Barta bounds for the 3dδ level of KF²⁷⁺ at R = 0.8

An electron in ℝ³ has H = −½Δ − 19/r_A − 9/r_B in atomic units, with A and B fixed 0.8 apart. With ξ = (r_A+r_B)/0.8 and η = (r_B−r_A)/0.8, 3dδ is ρ²e^(2iφ)f(ξ)g(η), in cylindrical ρ and φ, where f has no node and g has no node. We enclose its energy E without any integral.

Bounds are rounded outwards (lower ones down, upper ones up). Gaps come from the printed bounds.

The atomic ψ = ρ²e^(2iφ)exp(−(19/3)r_A) has Hψ/ψ = −361/18 − 9/r_B, which has no floor. With both cusps, ρ²e^(2iφ)exp(−(19/3)r_A − 3r_B) has Hψ/ψ = −221/9 − 19cos θ, where AB subtends θ at the electron, so −392/9 ≤ E ≤ −50/9.

For E = −(25/8)p², 2r_Ar_B(H−E) acts on fg as the sum of
X = −(ξ²−1)∂² − 6ξ∂ + p²(ξ²−1) − 22.4ξ and Y = −(1−η²)∂² + 6η∂ + p²(1−η²) − 8η.
X's lowest eigenvalue α and Y's lowest β grow with p and cancel at 3dδ, so α + β ≥ 0 at some p proves E ≥ −(25/8)p². By Barta's inequality they lie within the ranges of Xf/f and Yg/g for positive trial functions.

From below, take p = 3.15, t = (ξ−1)/(ξ+1) in [0,1), and f = (ξ+1)^(0.56) e^(−3.15ξ)h(t). Then Xf/f has the term (6.3×3.56 − 22.4)ξ ≥ 0.028, and the rest is −5.208 − 1.434t − [t(1−t)²h″ + (3 − 13.48t − 2.12t²)h′]/h. Put h = exp(∫v dt) with v = 0.1. That makes the rest
−5.508 − 0.096t + 0.232t² − 0.01t³,
whose turning and end values are −5.508 at t = 0, −5.518 at 0.21 and −5.382 at 1. Adding the ξ term's 0.028, α ≥ −5.49.
Put g = exp(∫v dη) with v = 1.5 + 1.1η. Then Yg/g = 9.923 − 8η − 9.923η² − (1−η²)(3.35 + 3.3η + 1.21η²) + 6η(1.5 + 1.1η)
= 6.573 − 2.3η − 1.183η² + 3.3η³ + 1.21η⁴,
whose turning and end values are 5.600 at η = −1, 7.123 at −0.41, 5.608 at 0.53 and 7.600 at 1. So β ≥ 5.60, α + β ≥ 0.11, and E ≥ −(25/8)(3.15)² ≥ −31.01. Here and below, coefficients are shown rounded, but each step and value uses the exact ones.

From above, take p = 3.1, and f = (ξ+1)^(0.61) e^(−3.1ξ)h(t). Then Xf/f has the term (6.2×3.61 − 22.4)ξ ≤ −0.018, and the rest is −5.612 − 1.5921t − [t(1−t)²h″ + (3 − 13.18t − 2.22t²)h′]/h. Put h = exp(∫v dt) with v = 0.1. That makes the rest
−5.912 − 0.2841t + 0.242t² − 0.01t³,
whose turning and end values are −5.9120 at t = 0, −5.9975 at 0.61 and −5.9641 at 1. Adding the ξ term's −0.018, α ≤ −5.930.
Put g = exp(∫v dη) with v = 1.9 + 0.4η. Then Yg/g = 9.61 − 8η − 9.61η² − (1−η²)(4.01 + 1.52η + 0.16η²) + 6η(1.9 + 0.4η)
= 5.6 + 1.88η − 3.36η² + 1.52η³ + 0.16η⁴,
whose turning and end values are −1.0000 at η = −1, 5.9160 at 0.39, 5.7834 at 0.90 and 5.8000 at 1. So β ≤ 5.917, α + β ≤ −0.013, and E ≤ −(25/8)(3.1)² ≤ −30.03.

At p = 3.15, α's floor −5.49 becomes −6.62 without the coefficient 0.1. At p = 3.15, β's floor 5.60 becomes −1.40 without the coefficient 1.5 and −1.00 without the coefficient 1.1. Without (ξ+1)^(0.56), Xf/f would fall like −3.5ξ and give no bound.

Tuning p and the polynomials in the two exponents, of the listed degrees in t and η, gives these bounds on E. It starts from a fit to the finite-difference results below. The slack is how far the floors lie under α and β at the true p.
degrees | lower | upper | gap/(−E) | slack under α, β | time
0, 0 | −70.6 | −22.9 | 157% | 1, 14 | 2 ms
0, 1 | −43.6 | −29.2 | 48% | 1, 6 | 20 ms
1, 2 | −30.83 | −30.10 | 2.4% | 0.002, 0.4 | 60 ms
1, 3 | −30.37 | −30.23 | 0.46% | 0.002, 0.05 | 60 ms
2, 4 | −30.3074 | −30.3012 | 0.020% | 0.0002, 0.001 | 60 ms
3, 6 | −30.3063 | −30.3052 | 0.0036% | <10⁻⁶, 0.0003 | 80 ms
4, 8 | −30.305816 | −30.305746 | 0.00023% | <10⁻⁶, 3×10⁻⁵ | 0.1 s

Finite differences, uncertified, give E ≈ −30.3058 and α = −β ≈ −5.842. At degree 2, the best Yg/g touches its floor at −1.00 (weight 0.07) and 0.55 (weight 0.93), the weights being the Lagrange multipliers of the search for the highest floor. As a distribution these have ⟨η⟩ = 0.44 and ⟨η²⟩ = 0.35, against the true 0.46 and 0.30.